Bounds on ground-state correlations in the extended Hubbard model on a chain with four-rings and six sites per cell at n = 1

Spin-½ electrons move on an infinite one-dimensional lattice with sites A, B, C, D, E and F in each cell. Each cell's bonds, with the far end's cell offset in brackets, are of four types:
  α: A–B, D–F
  β: A–E, B–C, C–D, E–F
  γ: C–E
  δ: C–E(1)
Coordination numbers are 2 for A, B, D and F, and 4 for C and E.

  H = Σ_bonds [−t T_ij + V q_i q_j] + Σ_sites (U/2) q_i²,

with T_ij = Σ_σ (c†_iσ c_jσ + h.c.) and q_i = n_i − 1. Here t = 1, V = −0.5 and U = 4. There is n = 1 electron per site, and e is the ground-state energy per site. What can be proved about ⟨q(C0)²⟩ and ⟨T(A0,E0)⟩ and about other local means, in any ground state averaged over the translations and point symmetries of H? Sites are named by position, so B1 is site B of cell 1.

Bounds and proved ranges are rounded outwards (lower ends down, upper ends up), and a tiny safety margin can shift even round values. Percentages and ratios come from the printed numbers.

Averaging also over spin rotations and the particle–hole symmetry changes none of the means bounded here. The state's expectation values (moments) have the given density, and obey four more kinds of constraint. Minimizing and maximizing a mean over all symmetric moments that do so is a semidefinite program, whose dual certifies the range.

Positivity: ⟨O†O⟩ ≥ 0 for every O on one bond, and for all linear combinations of the following. Operators are taken from windows: those of radius 0 to 3, counted in bonds, around the site A0 hold 1, 3, 6 and 11 sites. The largest supplies c_i; b_i. That of radius 2 supplies S_i; {n_i, n_i²}; c_i c_i; c†_i c_j; c_i c_j; q_i c_j; S_i c_j; c†_i c_j c_j; S_i S_j; S_i c_l; q_i c_l. Here a pair i, j is a bond; l is two bonds from i; b_iσ = (2n_i,−σ − 1)c_iσ; S is the spin. Adjoints and all spin components are included. Positivity is also imposed for all O on the sites A0 E0 F0, A0 B0 C0, A0 C0 E0, B0 C0 E1 and C0 E0 E1. These involve 791 moments and give e ≥ −0.6582.

Energy: a ground state lies below every trial state. Uncorrelated sites, filled at random so as to minimize just the on-site terms, have energy 0. A Hartree–Fock state (local spins up to 0.42, hardly any net spin) gives e ≤ −0.5252. Matrix-product states of bond dimension 16, 40 and 100 give e ≤ −0.5899, −0.6113 and −0.6141. So the moments' energy is held below −0.6141.

Stationarity: ⟨[H, O]⟩ = 0 for every number-conserving O. A search among O of low degree gave 20 independent equations with no new moments, raising the bound to −0.6563.

Stability: the state is a ground state of H − μN for some chemical potential μ, so ⟨O†[H − μN, O]⟩ ≥ 0. This is imposed for linear combinations of one-site operators from the window of radius 2. Particle–hole symmetry allows μ = 0, so they may add or remove particles. For Hermitian O it is the sum rule ⟨[O, [H, O]]⟩ ≥ 0:
  O = q(C0) gives 2⟨T(B0,C0)⟩ + ⟨T(C0,E0)⟩ + ⟨T(C0,E1)⟩ ≥ 0.

The table has the proved ranges as constraints are added, and then as some are weakened again.
constraints | ⟨q(C0)²⟩ | ⟨T(A0,E0)⟩ | seconds
single bonds and energy | 0.009 to 0.827 | −0.087 to 2.000 | 0.1
positivity and energy | 0.119 to 0.390 | 0.399 to 1.119 | 3
+ stationarity | 0.179 to 0.351 | 0.437 to 1.038 | 3
+ stability | 0.179 to 0.351 | 0.437 to 1.038 | 3
all four, with the mean-field ceiling −0.5252 | 0.125 to 0.458 | 0.177 to 1.150 | 3
no energy ceiling | 0.015 to 0.512 | −0.001 to 1.168 | 3
no energy ceiling and no stability | 0.000 to 1.000 | −1.224 to 1.217 | 3
For ⟨q(C0)²⟩, stationarity narrows the range by 37%. With no ceiling it is 2.9 times as wide, and there stability cuts 50% of the range. For ⟨T(A0,E0)⟩, stationarity narrows the range by 17%. With no ceiling it is 1.9 times as wide, and there stability cuts 52% of the range.

With all constraints, and P_ij = c†_i↑ c†_i↓ c_j↓ c_j↑ + h.c., the proved ranges are these, beside uncertified values.
mean | bonds apart | proved range | best trial state | mean field
⟨q(C0)²⟩ | 0 | 0.179 to 0.351 | 0.228 | 0.250
⟨q(A0)²⟩ | 0 | 0.125 to 0.246 | 0.173 | 0.153
⟨T(A0,E0)⟩ | 1 | 0.437 to 1.038 | 0.810 | 0.703
⟨T(A0,B0)⟩ | 1 | 0.621 to 1.262 | 0.928 | 0.769
⟨T(C0,E1)⟩ | 1 | 0.325 to 1.294 | 0.710 | 0.709
⟨T(C0,E0)⟩ | 1 | −0.008 to 0.909 | 0.395 | 0.565
⟨S(C0)·S(E0)⟩ | 1 | −0.419 to 0.127 | −0.140 | −0.155
⟨S(C0)·S(E1)⟩ | 1 | −0.492 to 0.091 | −0.177 | −0.172
⟨S(A0)·S(B0)⟩ | 1 | −0.584 to −0.096 | −0.364 | −0.229
⟨S(A0)·S(E0)⟩ | 1 | −0.375 to −0.049 | −0.276 | −0.194
⟨q(C0) q(E1)⟩ | 1 | −0.165 to 0.059 | −0.048 | −0.063
⟨q(A0) q(B0)⟩ | 1 | −0.124 to −0.023 | −0.074 | −0.074
⟨q(C0) q(E0)⟩ | 1 | −0.126 to 0.111 | −0.016 | −0.040
⟨q(A0) q(E0)⟩ | 1 | −0.097 to −0.004 | −0.059 | −0.062
⟨q(A0) q(F0)⟩ | 2 | −0.079 to 0.070 | −0.007 | −0.001
⟨P(A0,B0)⟩ | 1 | 0.037 to 0.120 | 0.076 | 0.074

The sign of the spin correlation is antiferromagnetic for ⟨S(A0)·S(B0)⟩ and ⟨S(A0)·S(E0)⟩, and left open for ⟨S(C0)·S(E0)⟩ and ⟨S(C0)·S(E1)⟩. The ranges exclude none of the mean-field values. The energy itself is known to 6.9% of the 0.6141 gained over the uncorrelated sites: −0.6563 ≤ e ≤ −0.6141.